Two-electron density-matrix bounds for H₂SiB, (5e, 6o)

The model geometry is Cs, with these bond lengths in Å: B–Si 1.96; each Si–H 1.51. Angles: H1–Si–H2 108°, H1–Si–B 106°. H is the Coulomb Hamiltonian of 5 electrons in the 6 natural orbitals of a ²A′ CASSCF/cc-pVDZ solution, with 8 inner orbitals (6 a′, 2 a″) kept full. This finite model is defined by its integrals in double precision, and its lower bounds say nothing about the continuum.

Orbitals (Cs labels; main atomic weights):
1 (a′): σ(B–Si); B 2s 42%, Si 3p 31%
2 (a′): π(B–Si); Si 3p 40%, B 2p 27%, B 2s 22%
3 (a′): on B; B 2p 65%, B 2s 19%
4 (a′): π*(B–Si); B 2p 62%, Si 3p 26%
5 (a″): B 2p
6 (a′): σ*(B–Si); Si 3p 39%, B 2p 27%, B 2s 15%

The determinant Φ with occupations |221000⟩ and unpaired spins up lies at −314.5900 hartree. E is H's lowest doublet eigenvalue, in millihartree (mEh) from there, and −E will be called the correlation energy. How closely does each positivity condition bound E, and what does it forbid?

Energy bounds are rounded outwards (lower ones down, upper ones up). The gaps and percentages that follow come from the printed numbers, and are rounded down where marked ≥.

⟨H⟩ is linear in the one- and two-electron density matrices (the moments), so its minimum under conditions that every state obeys is a lower bound, here certified in interval arithmetic. The minimizing moments are called the optimum. With annihilators a, occupations n = a†a and their total N, ⟨B†B⟩ ≥ 0 for any linear combination B of monomials aa (D), a†a† (Q) or a†a (G). For aaa (T1) or a†aa (T2), the three-electron terms cancel in ⟨B†B + BB†⟩ ≥ 0. With S_z = S = 1/2, the sum rules are ⟨X(N↑ − 3)⟩ = ⟨X(N↓ − 2)⟩ = ⟨XS₊⟩ = 0 for X = 1 or a†a. They fix 3 ↑↑, 6 ↑↓ and 1 ↓↓ electron pairs, and 3, 12 and 6 hole pairs. The 578 distinct moments fill blocks of these sizes.
operators | A′ | A″
D, Q, ΔS_z = 0 | 26 | 10
D, Q, ΔS_z = ±1 | 10 | 5
G, ΔS_z = 0 | 52 | 20
G, ΔS_z = ±1 | 26 | 10
T1, ΔS_z = ±1/2 | 55 | 35
T1, ΔS_z = ±3/2 | 10 | 10
T2, ΔS_z = ±1/2 | 195 | 111
T2, ΔS_z = ±3/2 | 55 | 35

H couples Φ by V = 107 mEh to a function with occupations |201200⟩ that lies Δ = 367 above it, so those two alone reach about Δ/2 − √(V² + Δ²/4) = −29. Full CI (115 ²A′ functions) gives a state Ψ with the leading weights |221000⟩ 0.879, |201200⟩ 0.056, |202100⟩ 0.017, |111020⟩ 0.0056, |210200⟩ 0.0046, |201020⟩ 0.0043 and occupations 1.964, 1.813, 1.003, 0.160, 0.040, 0.019. Ψ proves E ≤ −67.9002 and is numerically exact, so a lower bound's gap to that is its own slack. Among cheaper upper bounds, CISD (52 functions) gives −64.5, CISDT (94 functions) gives −66.16 and CISDTQ (113 functions) gives −67.862, with excitations counted by orbital occupations.

In the ladder, Pauli caps each spin orbital at one electron. An eigenvalue is the least value of a condition's mean square over B with coefficients of norm 1, and the last column has those below −10⁻⁵ of the next two conditions, at each optimum.
conditions | E ≥ | gap | gap over −E | seconds | eigenvalues
D | −781 | 713.0998 | 1050% | 0.7 | Q −1.5, G −3.7
D+Pauli | −623 | 555.0998 | 818% | 0.2 | Q −0.91, G −2.1
DQ | −211.1 | 143.1998 | 211% | 0.3 | G −0.47, T1 −0.31
DG | −80.17 | 12.2698 | 18% | 0.4 | Q −0.032, T1 −0.035
DQG | −77.30 | 9.3998 | 14% | 0.3 | T1 −0.015, T2 −0.026
DQG+T1 | −71.78 | 3.8798 | 5.7% | 0.6 | T2 −0.0064
DQG+T2 | −68.0502 | 0.1500 | 0.22% | 3.6 | T1 −0.00009
DQG+T1+T2 | −68.0479 | 0.1477 | 0.22% | 4.2 | –

D alone lets orbital 1 [σ(B–Si)] hold 2.28 electrons, and Pauli closes 22% of the D gap.

The D+Pauli optimum violates Q, for example on orbitals 1 [σ(B–Si)], 2 [π(B–Si)] and 3 [on B]. Take B₁ = a†₁↓a†₃↑ and B₂ = a†₂↑a†₂↓.
rounded mean of | Ψ | D+Pauli
B₁†B₁ = (1−n₁↓)(1−n₃↑) = 1 − n₁↓ − n₃↑ + n₁↓n₃↑ | 0.006 | 0.231
B₂†B₂ = (1−n₂↑)(1−n₂↓) = 1 − n₂↑ − n₂↓ + n₂↑n₂↓ | 0.081 | 0.124
B₁†B₂ = a₃↑a₁↓a†₂↑a†₂↓ = a†₂↑a†₂↓a₃↑a₁↓ | −0.006 | 0.530
In the last column the cross term's size exceeds the Cauchy–Schwarz limit √(0.231×0.124) = 0.169. For B = B₁ − B₂, ⟨B†B⟩ = 0.231 + 0.124 − 2×0.530 = −0.705, against 0.099 in Ψ. In all, Q closes 74% of the D+Pauli gap. Imposing this 2×2 block alone gives E ≥ −616, or 1.7% of the gain from Q. All of Q on these 3 orbitals gives E ≥ −446, or 43% of that gain.

The DQ optimum violates G, for example on orbitals 1 [σ(B–Si)], 2 [π(B–Si)] and 3 [on B]. Take B₁ = a†₁↑a₃↓ and B₂ = a†₁↑a₂↓.
rounded mean of | Ψ | DQ
B₁†B₁ = (1−n₁↑)n₃↓ = n₃↓ − n₁↑n₃↓ | 0.001 | 0.011
B₂†B₂ = (1−n₁↑)n₂↓ = n₂↓ − n₁↑n₂↓ | 0.009 | −0.018
B₁†B₂ = (1 − n₁↑)a†₃↓a₂↓ | 0.001 | 0.067
The last column's −0.018 for B₂ is already impossible, and the cross term makes it worse. For B = B₁ − B₂, ⟨B†B⟩ = 0.011 − 0.018 − 2×0.067 = −0.141, against 0.008 in Ψ. In all, G closes 93% of the DQ gap. Imposing this 2×2 block alone gives E ≥ −209.8, or 1.0% of the gain from G. All of G on these 3 orbitals gives E ≥ −201.7, or 7.0% of that gain.

The DG optimum violates Q, for example on orbitals 1 [σ(B–Si)], 2 [π(B–Si)] and 4 [π*(B–Si)]. Take B₁ = a†₄↑a†₄↓, B₂ = a†₂↑a†₂↓ and B₃ = a†₁↑a†₁↓.
rounded mean of | Ψ | DG
B₁†B₁ = (1−n₄↑)(1−n₄↓) = 1 − n₄↑ − n₄↓ + n₄↑n₄↓ | 0.905 | 0.894
B₂†B₂ = (1−n₂↑)(1−n₂↓) = 1 − n₂↑ − n₂↓ + n₂↑n₂↓ | 0.081 | 0.084
B₃†B₃ = (1−n₁↑)(1−n₁↓) = 1 − n₁↑ − n₁↓ + n₁↑n₁↓ | 0.009 | 0.016
B₁†B₂ = a₄↓a₄↑a†₂↑a†₂↓ = a†₂↑a†₂↓a₄↓a₄↑ | −0.225 | −0.229
B₁†B₃ = a₄↓a₄↑a†₁↑a†₁↓ = a†₁↑a†₁↓a₄↓a₄↑ | −0.031 | −0.080
B₂†B₃ = a₂↓a₂↑a†₁↑a†₁↓ = a†₁↑a†₁↓a₂↓a₂↑ | 0.009 | −0.003
For B = B₁ + 3B₂ + 4B₃, the last column gives ⟨B†B⟩ = 0.894 + 9×0.084 + 16×0.016 − 6×0.229 − 8×0.080 − 24×0.003 = −0.180, against 0.396 in Ψ. In all, Q closes 23% of the DG gap. Imposing this 3×3 block alone gives E ≥ −80.09, or 2.8% of the gain from Q. All of Q on these 3 orbitals gives E ≥ −80.04, or 4.5% of that gain.

The DQG optimum violates T1, for example on orbitals 1 [σ(B–Si)], 2 [π(B–Si)], 4 [π*(B–Si)] and 5 [B 2p]. Take B₁ = a₅↑a₂↓a₁↓ and B₂ = a₅↓a₄↑a₁↓ (braces are anticommutators).
rounded mean of | Ψ | DQG
{B₁†, B₁} = n₁↓n₂↓n₅↑ + (1−n₁↓)(1−n₂↓)(1−n₅↑) = 1 − n₁↓ − n₂↓ − n₅↑ + n₁↓n₂↓ + n₁↓n₅↑ + n₂↓n₅↑ | 0.0020 | 0.0092
{B₂†, B₂} = n₁↓n₄↑n₅↓ + (1−n₁↓)(1−n₄↑)(1−n₅↓) | 0.0054 | 0.0032
{B₁†, B₂} = [n₁↓ + (1−n₁↓)]a†₂↓a†₅↑a₅↓a₄↑ = a†₂↓a†₅↑a₅↓a₄↑ | 0.0000 | −0.0100
In the last column the cross term's size exceeds the Cauchy–Schwarz limit √(0.0092×0.0032) = 0.0054. For B = B₁ + B₂, ⟨B†B + BB†⟩ = 0.0092 + 0.0032 − 2×0.0100 = −0.0076, against 0.0074 in Ψ. In all, T1 closes 59% of the DQG gap. Imposing this 2×2 block alone gives E ≥ −77.22, or 1.4% of the gain from T1. All of T1 on these 4 orbitals gives E ≥ −77.05, or 4.5% of that gain.

The DQG optimum violates T2, for example on orbitals 2 [π(B–Si)], 4 [π*(B–Si)] and 5 [B 2p]. Take B₁ = a†₂↓a₄↑a₂↑ and B₂ = a†₅↓a₅↑a₂↑.
rounded mean of | Ψ | DQG
{B₁†, B₁} = n₂↑(1−n₂↓)n₄↑ + (1−n₂↑)n₂↓(1−n₄↑) = n₂↓ − n₂↑n₂↓ + n₂↑n₄↑ − n₂↓n₄↑ | 0.0096 | 0.0120
{B₂†, B₂} = n₂↑n₅↑(1−n₅↓) + (1−n₂↑)(1−n₅↑)n₅↓ | 0.0000 | 0.0029
{B₁†, B₂} = [n₂↑ + (1−n₂↑)]a†₄↑a†₅↓a₅↑a₂↓ = a†₄↑a†₅↓a₅↑a₂↓ | 0.0000 | −0.0100
In the last column the cross term's size exceeds the Cauchy–Schwarz limit √(0.0120×0.0029) = 0.0059. For B = B₁ + B₂, ⟨B†B + BB†⟩ = 0.0120 + 0.0029 − 2×0.0100 = −0.0051, against 0.0096 in Ψ. In all, T2 closes 98% of the DQG gap. Imposing this 2×2 block alone gives E ≥ −77.24, or 0.6% of the gain from T2. All of T2 on these 3 orbitals gives E ≥ −77.12, or 1.9% of that gain.

The DQG+T1 optimum violates T2, for example on orbitals 1 [σ(B–Si)], 2 [π(B–Si)], 3 [on B] and 6 [σ*(B–Si)]. Take B₁ = a†₃↓a₂↑a₁↑, B₂ = a†₃↓a₆↑a₃↑ and B₃ = a†₃↓a₆↑a₁↑.
rounded mean of | Ψ | DQG+T1
{B₁†, B₁} = n₁↑n₂↑(1−n₃↓) + (1−n₁↑)(1−n₂↑)n₃↓ = n₃↓ + n₁↑n₂↑ − n₁↑n₃↓ − n₂↑n₃↓ | 0.89594 | 0.88265
{B₂†, B₂} = n₃↑(1−n₃↓)n₆↑ + (1−n₃↑)n₃↓(1−n₆↑) | 0.00752 | 0.00872
{B₃†, B₃} = n₁↑(1−n₃↓)n₆↑ + (1−n₁↑)n₃↓(1−n₆↑) | 0.00450 | 0.00408
{B₁†, B₂} = [(1−n₃↓) + n₃↓]a†₁↑a†₂↑a₆↑a₃↑ = a†₁↑a†₂↑a₆↑a₃↑ | 0.00142 | 0.00143
{B₁†, B₃} = [n₁↑(1−n₃↓) − (1−n₁↑)n₃↓]a†₂↑a₆↑ = (n₁↑ − n₃↓)a†₂↑a₆↑ | −0.01840 | −0.02485
{B₂†, B₃} = [(1−n₃↓)n₆↑ − n₃↓(1−n₆↑)]a†₃↑a₁↑ = −(n₃↓ − n₆↑)a†₃↑a₁↑ | 0.00403 | 0.00590
For B = B₁ − 14B₂ + 22B₃, the last column gives ⟨B†B + BB†⟩ = 0.88265 + 196×0.00872 + 484×0.00408 − 28×0.00143 − 44×0.02485 − 616×0.00590 = −0.20135, against 1.21602 in Ψ. In all, T2 closes 96% of the DQG+T1 gap. Imposing this 3×3 block alone gains next to nothing. All of T2 on these 4 orbitals gives E ≥ −71.09, or 18% of the gain from T2.

The optima's moments, here and above, are uncertified. In this selection, n with no arrow counts both spins, and S is an orbital's spin.
rounded mean of | Ψ | DQG+T1+T2 | DQG+T1 | DQG | DQ
n₁ | 1.964 | 1.964 | 1.958 | 1.947 | 1.726
n₂ | 1.813 | 1.812 | 1.792 | 1.772 | 1.359
n₃ | 1.003 | 1.003 | 1.003 | 1.010 | 0.993
n₄ | 0.160 | 0.161 | 0.170 | 0.177 | 0.350
n₅ | 0.040 | 0.041 | 0.056 | 0.066 | 0.384
n₆ | 0.019 | 0.019 | 0.023 | 0.028 | 0.188
a†₄↑a†₄↓a₂↓a₂↑ | −0.225 | −0.225 | −0.224 | −0.226 | −0.225
a†₅↑a†₅↓a₂↓a₂↑ | −0.062 | −0.062 | −0.065 | −0.065 | −0.054
a†₅↑a†₅↓a₁↓a₁↑ | −0.058 | −0.058 | −0.063 | −0.077 | −0.127
S₁·S₂ | −0.006 | −0.006 | −0.006 | −0.004 | −0.037

So −68.0479 ≤ E ≤ −67.9002. CISD provably holds at least 64.5/77.30 ≥ 83.4% of the correlation energy by DQG, and 64.5/68.0479 ≥ 94.7% by DQG+T1+T2.